Nucleation of superconductivity at a surface in a reversing magnetic field

The linearized Ginzburg–Landau operator H = −∂²/∂x² + (−i∂/∂y − A(x))² acts in the continuum half-plane, with ∂ψ/∂x = 0 at x = 0. The field B = A′ is 1 for 0 < x < 1, −1 for 1 < x < 3 and 1 for x > 3, and A(0) = 0. Enclose E, the bottom of the spectrum.

Bounds are rounded outwards (lower ones down, upper ones up), and the least values of G and the parabolas' minima are rounded down. Gaps come from the printed numbers.

Here A = x, −x + 2 and x − 4 in turn. For ψ = e^(iky)f(x), the potential for f is (A − k)², with lowest level E(k).

From above, take f = 63 − 4x − 4x² on 0 < x < 3.5, and 0 elsewhere.
x | ∫f² | ∫f′² | ∫Af² | ∫A²f²
0 to 1 | 53483/15 | 208/3 | 51107/30 | 116237/105
1 to 3 | 46606/15 | 2528/3 | 976 | 36882/35
3 to 3.5 | 1163/30 | 1352/3 | −1353/40 | 25103/840
The best k is ⟨A⟩ ≈ 0.39422, with energy 0.20304 + 0.32641 − 0.15541, so E ≤ 0.375.

At k = 0.4, for any continuous F, expanding ∫(f′ + Ff)² ≥ 0 bounds E(k) by the least of G = F′ − F² + (A − 0.4)².
x | F | G | least
0 to 0.25 | 0.12x | 0.28 − 0.8x + 0.9856x² | 0.141
0.25 to 0.5 | 0.12x | 0.28 − 0.8x + 0.9856x² | 0.117
0.5 to 0.75 | 0.12x | 0.28 − 0.8x + 0.9856x² | 0.126
0.75 to 1 | 0.09 | 0.1519 − 0.8x + x² | 0.114
1 to 1.25 | 0.09 | 2.5519 − 3.2x + x² | 0.114
1.25 to 1.5 | −0.06 + 0.12x | 2.6764 − 3.1856x + 0.9856x² | 0.115
1.5 to 1.75 | −0.12 + 0.16x | 2.7056 − 3.1616x + 0.9744x² | 0.141
1.75 to 2 | −0.05 + 0.12x | 2.6775 − 3.188x + 0.9856x² | 0.116
2 to 2.25 | 0.19 | 2.5239 − 3.2x + x² | 0.123
2.25 to 2.5 | 0.73 − 0.24x | 1.7871 − 2.8496x + 0.9424x² | 0.146
2.5 to 2.75 | 1.83 − 0.68x | −1.4689 − 0.7112x + 0.5376x² | 0.113
2.75 to 3 | 3.26 − 1.2x | −9.2676 + 4.624x − 0.44x² | 0.120
above 3 | −1.54 + 0.4x | 17.3884 − 7.568x + 0.84x² | 0.342
The boundary term has the right sign, as F(0) = 0 ≥ 0, so E(0.4) ≥ 0.113, against an uncertified estimate of 0.315.

Outside −3.5 ≤ k ≤ 3.5, |A − k| ≥ 2.5 for 0 ≤ x ≤ 3. Any zero of A − k then has 2.5 magnetic lengths of uniform field on each side. Cut out with Neumann ends, that oscillator starts above 0.98|B|, and the potential is higher everywhere else, so E(k) ≥ 0.98. In between, E(k) − k² is a minimum of functions linear in k, so it's concave and lies above its chords. Fine step potentials bound E(k) at each node:
k | E(k) ≥ | parabola below E back to the last node (rounded) | its minimum
−3.5 | 9.465 | – | –
−0.7 | 0.706 | k² + 1.0718k + 0.9663 | 0.706 at −0.7
0 | 0.395 | k² + 0.2557k + 0.3950 | 0.378 at −0.13
0.3 | 0.320 | k² − 0.5500k + 0.3950 | 0.319 at 0.28
0.4 | 0.314 | k² − 0.7600k + 0.4580 | 0.313 at 0.38
0.5 | 0.323 | k² − 0.8100k + 0.4780 | 0.313 at 0.41
1 | 0.613 | k² − 0.9200k + 0.5330 | 0.323 at 0.5
2.2 | 0.999 | k² − 2.8783k + 2.4913 | 0.420 at 1.44
3.5 | 0.999 | k² − 5.7000k + 8.6990 | 0.576 at 2.85
The weakest stretch, 0.3 to 0.4, gives E ≥ 0.313.

Finite elements at k = 0.391 give E ≤ 0.314635. Adding nodes where the bound is weakest, with each E(k) bounded to five places:
nodes | weakest k | lower | gap/max abs(B) | seconds
2 | 0.60 | −7.4 | 7.7 | 0.4
4 | 2.17 | −0.8 | 1.1 | 0.7
7 | 0.30 | 0.3049 | 0.0097 | 1
10 | 0.39 | 0.314559 | 7.6e-5 | 2
With 10 nodes, the parabolas stay above the unrounded upper bound outside [0.38, 0.5], so any minimizing k lies there.

At k = 0.391, ⟨x⟩ ≈ 1.12, ⟨(A − k)²⟩ ≈ 0.179 and E″ ≈ 1.4, and the regions hold 0.5294, 0.4304 and 0.0402 of the state (uncertified). The band dips at least 0.685 below the bulk Landau level 1.